Weighted cluster bounds for the Kondo lattice model on the two-leg ladder at n = 3/4

Spin-½ electrons move on an infinite one-dimensional lattice with sites A and B in each cell. Each site i also has a localized spin ½, labelled i′. Each cell's bonds, with the far end's cell offset in brackets, are of two types:
  α (legs): A–A(1), B–B(1), with t = 1
  β (rungs): A–B, with t = 0.7
Each site has three bonds.

  H = −Σ_bonds t T_ij + Σ_sites J_K S_i·S_i′,

with T_ij = Σ_σ (c†_iσ c_jσ + h.c.), n_i = n_i↑ + n_i↓ and S_i the spin at i. Here J_K = 6. There are n = 3/4 electrons per site, or 3/2 per cell, and e is the ground-state energy per site. How well do clusters of 2 to 5 sites, and stars, bound e from below?

Bounds are rounded outwards (lower ones down, upper ones up), and levels are rounded down unless marked “about”. Unless stated otherwise, gaps and percentages come from the printed numbers.

Single bonds. Sharing each site's terms equally among its bonds writes H − μ Σ n_i, with μ = −3.5, as a sum of two-site operators h.
  α, 2 per cell: h = −T_12 + 2(S_1·S_1′ + S_2·S_2′) + (7/6)(n_1 + n_2). With N = 0 to 4 electrons the lowest levels are 0, 2/3 − √3 ≥ −1.0654, 11/6 − 0.5√33 ≥ −1.0390, 3 − √3 ≥ 1.2679 and 14/3.
  β, 1 per cell: h = −0.7 T_12 + 2(S_1·S_1′ + S_2·S_2′) + (7/6)(n_1 + n_2). The levels are 0, 2/3 − 0.1√219 ≥ −0.8132, −0.8404, 3 − 0.1√219 ≥ 1.5201 and 14/3.
A cell has ⟨Σ n_i⟩ = 1.5, so e ≥ [2 × (−1.0654) − 0.8404 − 3.5 × 1.5]/2 = −4.1106.

Stars. Give each site its own terms, with μ = −3.5, and half of each of its bonds. Its neighbours then enter through a single orbital 2, with hopping ½√(Σt²).
  Σt² = 2 × 1² + 0.7², so h = −√0.6225 T_12 + 6 S_1·S_1′ + 3.5 n_1, with lowest levels 0, −0.5 − 0.05√349 ≥ −1.4341, −1.3152, −1.0771 and 7 for N = 0 to 4.
So e ≥ [2 × (−1.4341) − 3.5 × 1.5]/2 = −4.0591.

Upper bounds come from trial states. Uncorrelated sites, filled at random so as to minimize just the on-site terms, have energy −3.375. A Fermi sea among frozen local spins (hardly any net spin) gives e ≤ −1.8041. Matrix-product states of bond dimension 16, 40 and 100 give e ≤ −3.7291, −3.7516 and −3.7569. A gap is the distance from a lower bound to −3.7569, relative to the energy −3.375 + 3.7569 = 0.3819 gained over the uncorrelated sites.

Anderson's clusters. Averaging a ground state over the lattice's symmetries keeps its energy and gives equivalent terms equal means. All sites are equivalent. So if a cluster operator h has the same total coefficient, for each type of term, as one cell of H − μ Σ n_i, then 2e − 1.5μ = ⟨h⟩, which is at least the lowest level λ of h over all sectors of particle number and Sᶻ. Each bound has its own best μ, and a cluster's means refer to a mixture of the lowest states of h with the right density. The table gives the lower bound on e when each total is shared equally, and when the shares are optimized. Sites are named by position, so B1 is site B of cell 1.
row | sites | shape | bonds | largest sector | equal weights | optimized | gap | seconds
(a) | A0 B0 A1 | path | 1α 1β | 56 | −4.0793 | −3.9807 | 59% | 0.1
(b) | A0 B0 A1 B1 | 4-ring | 2α 2β | 346 | −3.9244 | −3.9244 | 44% | 0.1
(c) | A0 A1 B1 A2 | star | 2α 1β | 346 | −3.9996 | −3.8978 | 37% | 0.3
(d) | A0 B0 A1 B1 A2 | 4-ring, one dangling site | 3α 2β | 2252 | −3.8820 | −3.8549 | 26% | 3
At equal size, optimized (c) beats (b) despite having fewer bonds.

Number the sites as listed, from 1. Row (a) has bonds α 13, β 12. Its optimized weights, at μ = −3.38, round to
  h = −2 T_13 − 0.7 T_12 + 5.97 S_1·S_1′ + 1.12 S_2·S_2′ + 4.91 S_3·S_3′ + 3.26 n_1 + 0.55 n_2 + 2.95 n_3.
With 0, 1, 2, … electrons the lowest levels are about 0.00, −2.50, −2.891, −2.893, −1.44, 4.76, 13.52. The proved minimum gives e ≥ [−2.8931 − 3.38 × 1.5]/2 ≥ −3.9816. A separate certificate, not shown, has less rounded coefficients, and its own minimum over all particle numbers gives −3.9807.

Row (c) has bonds α 12 24, β 23. In its certificate, at μ = −3.87, h is the sum over rows of the coefficient times the average of the operators.
operators | equal share | mean at equal shares (uncertified) | optimized coefficient, rounded
S_i·S_i′, total 12:
  S_1·S_1′, S_4·S_4′ | 1/2 | −0.58 | 4.96
  S_2·S_2′ | 1/4 | −0.29 | 5.68
  S_3·S_3′ | 1/4 | −0.66 | 1.36
n_i, total 7.74:
  n_1, n_4 | 1/2 | 0.79 | 3.51
  n_2 | 1/4 | 0.52 | 3.21
  n_3 | 1/4 | 0.89 | 1.02
The terms that leave no choice add −2(T_12 + T_24)/2 − 0.7 T_23.
The levels are about 0.00, −1.88, −1.980, −1.990, −1.73, 0.35, 3.96, 7.60, 15.48. The proved minimum gives e ≥ [−1.9905 − 3.87 × 1.5]/2 ≥ −3.8978. Equal weights let ⟨n_3⟩ exceed ⟨n_2⟩ by 0.37, and the optimum brings both to about 0.75.

Reweighting (c) gains 0.1018, or 42% of its gap at equal weights. By the unrounded bounds of separate runs, reweighting only S_i·S_i′ gives 85% of that gain and only n_i gives 51%.

The gap 0.1409 of (c) splits among the terms of H by the difference of their uncertified means:
term | coefficient per site | mean in the bound | in the best trial state | part of the gap
T_ij on α bonds | −1 | 0.5010 | 0.3759 | 0.125
T_ij on β bonds | −0.35 | 0.4586 | 0.3035 | 0.054
S_i·S_i′ | 6 | −0.5394 | −0.5458 | −0.038

Result: −3.8549 ≤ e ≤ −3.7569, a gap of 26%. The lower bound comes from row (d), by a separate certificate that is not shown.